Ising chain, with J₁, J₂, J₃, J₄, K, L and h

An infinite chain has spins σ = ±1. The energy is the sum over i of w = J₁σᵢ₋₁σᵢ + J₂σᵢ₋₂σᵢ + J₃σᵢ₋₃σᵢ + J₄σᵢ₋₄σᵢ + Kσᵢ₋₂σᵢ₋₁σᵢ + Lσᵢ₋₃σᵢ₋₁σᵢ − hσᵢ. Bound the least energy per site, E₀, over all sequences, for (J₁, J₂, J₃, J₄, K, L, h) = (−4, 1, 3, 3, 1, 2, 11) and (−2, 2, 1, 2, 2, 2, 1).

A sequence is a walk v → v′ on 16 states, the last four symbols, and w(x) is the cost of appending x. For any function u, u(v′) − u(v) telescopes, so E₀ ≥ min [w + u(v′) − u(v)] over all steps. Any cycle's mean cost is an upper bound, and the best u reaches the minimum mean cycle.

For (−4, 1, 3, 3, 1, 2, 11), no step is cheaper than appending + to −−−+, so E₀ ≥ −4 − 1 − 3 − 3 − 1 − 2 − 11 = −25. Howard's policy iteration chooses one step p from each state, at first the cheapest. It keeps the best cycle, reroutes the states that miss it, and solves u(v) = w − (cycle mean) + u(v′) along p. The next round takes the steps of least w + u(v′). The table gives each round's p, after rerouting, and its u.

v | w(+) | w(−) | p₁ | u₁ | p₂ | u₂
++++ | −5 | 5 | + | 0 | − | 0
+++− | −3 | 3 | + | −18 | − | −38/3
++−+ | −9 | 9 | + | −20 | + | −12
++−− | −3 | 3 | + | −34 | + | −70/3
+−++ | −15 | 15 | + | −16 | + | −32/3
+−+− | −5 | 5 | + | −26 | − | −50/3
+−−+ | −19 | 19 | + | −36 | + | −28
+−−− | −5 | 5 | + | −42 | + | −94/3
−+++ | −11 | 11 | + | −6 | + | −10/3
−++− | −9 | 9 | + | −24 | + | −40/3
−+−+ | −15 | 15 | + | −26 | + | −18
−+−− | −9 | 9 | + | −40 | + | −88/3
−−++ | −21 | 21 | + | −22 | + | −50/3
−−+− | −11 | 11 | + | −32 | + | −64/3
−−−+ | −25 | 25 | + | −42 | + | −34
−−−− | −11 | 11 | + | −48 | + | −112/3

Gaps are relative to the full range of the energy per site, from the minimum to the maximum mean cycle, 56/3.
Round 1: repeating (+) gives E₀ ≤ −5. A worst step, ++++ → +++−, gives E₀ ≥ 5 − 18 = −13, a gap of 43%.
Round 2: repeating (−−++++) gives E₀ ≤ −23/3. Take u = u₂. Then no excess Δ = w + u(v′) − u(v) + 23/3 is negative:

v | u | Δ(+) | Δ(−)
++++ | 0 | 8/3 | 0
+++− | −38/3 | 16/3 | 0
++−+ | −12 | 0 | 12
++−− | −70/3 | 0 | 8/3
+−++ | −32/3 | 0 | 20
+−+− | −50/3 | 4/3 | 0
+−−+ | −28 | 0 | 100/3
+−−− | −94/3 | 0 | 20/3
−+++ | −10/3 | 0 | 28/3
−++− | −40/3 | 0 | 20/3
−+−+ | −18 | 0 | 24
−+−− | −88/3 | 0 | 44/3
−−++ | −50/3 | 0 | 32
−−+− | −64/3 | 0 | 32/3
−−−+ | −34 | 0 | 136/3
−−−− | −112/3 | 0 | 56/3

Δ vanishes along ++−− → +−−+ → −−++ → −+++ → ++++ → +++− → ++−−, which repeats (++++−−), so E₀ = (J₁ − J₂ − J₃ − J₄ + K − L − h)/3 = −23/3. No other cycle ties. A cheapest fault, …(++++−−) +++++−− (++++−−)…, pays 8/3 on ++++ → ++++. Now vary h ≥ 0 alone. As E₀ is concave, certificates at the crossings and limits (not shown) prove the whole table.

a ground state | E₀ | range
(+++−−−−) | (h − 46)/7 | 0 ≤ h ≤ 1/2
(++++−−−−) | −13/2 | 1/2 ≤ h ≤ 11/2
(++++−−−) | (−40 − h)/7 | 11/2 ≤ h ≤ 9
(++++−−) | (−12 − h)/3 | 9 ≤ h ≤ 15
(+) | 6 − h | h ≥ 15

For (−2, 2, 1, 2, 2, 2, 1), no step is cheaper than appending + to −−−+, so E₀ ≥ −2 − 2 − 1 − 2 − 2 − 2 − 1 = −12.

v | w(+) | w(−) | p₁ | u₁ | p₂ | u₂
++++ | 6 | −6 | − | −16/7 | − | −16/7
+++− | 2 | −2 | − | 0 | − | 0
++−+ | −2 | 2 | + | 50/7 | − | 30/7
++−− | 2 | −2 | − | −12/7 | − | −12/7
+−++ | 0 | 0 | + | 38/7 | + | 38/7
+−+− | 4 | −4 | − | −10/7 | − | −10/7
+−−+ | −8 | 8 | + | −20/7 | + | −20/7
+−−− | 4 | −4 | − | −24/7 | − | −24/7
−+++ | 2 | −2 | − | 12/7 | − | 12/7
−++− | −2 | 2 | + | 62/7 | − | 4
−+−+ | −6 | 6 | + | 22/7 | + | 22/7
−+−− | −2 | 2 | + | −8/7 | + | −8/7
−−++ | −4 | 4 | + | 10/7 | + | 10/7
−−+− | 0 | 0 | + | 48/7 | − | 18/7
−−−+ | −12 | 12 | + | −48/7 | + | −48/7
−−−− | 0 | 0 | + | −22/7 | + | −22/7

Gaps are relative to the full range, 68/7.
Round 1: repeating (−−−+++−) gives E₀ ≤ −26/7. The worst step, −++− → ++−−, gives E₀ ≥ 2 − 12/7 − 62/7 = −60/7, a gap of 50%.
Round 2: repeating (−−−+++−) gives E₀ ≤ −26/7. Take u = u₂. Then no excess Δ = w + u(v′) − u(v) + 26/7 is negative:

v | u | Δ(+) | Δ(−)
++++ | −16/7 | 68/7 | 0
+++− | 0 | 10 | 0
++−+ | 30/7 | 20/7 | 0
++−− | −12/7 | 32/7 | 0
+−++ | 38/7 | 0 | 16/7
+−+− | −10/7 | 86/7 | 0
+−−+ | −20/7 | 0 | 120/7
+−−− | −24/7 | 30/7 | 0
−+++ | 12/7 | 12/7 | 0
−++− | 4 | 2 | 0
−+−+ | 22/7 | 0 | 36/7
−+−− | −8/7 | 0 | 24/7
−−++ | 10/7 | 0 | 72/7
−−+− | 18/7 | 30/7 | 0
−−−+ | −48/7 | 0 | 176/7
−−−− | −22/7 | 0 | 26/7

Δ vanishes along −−−− → −−−+ → −−++ → −+++ → +++− → ++−− → +−−− → −−−−, which repeats (+++−−−−), so E₀ = (3J₁ − J₂ − 5J₃ − 5J₄ − K − L + h)/7 = −26/7. No other cycle ties. A cheapest fault, …(+++−−−−) ++++−−−− (+++−−−−)…, pays 12/7 on −+++ → ++++. Now vary h ≥ 0 alone.

a ground state | E₀ | range
(+++−−−−) | (h − 27)/7 | 0 ≤ h ≤ 5/2
(++++−−−−) | −7/2 | 5/2 ≤ h ≤ 7/2
(++++−−) | (−7 − h)/3 | 7/2 ≤ h ≤ 8
(++++−) | (−1 − 3h)/5 | 8 ≤ h ≤ 18
(+) | 7 − h | h ≥ 18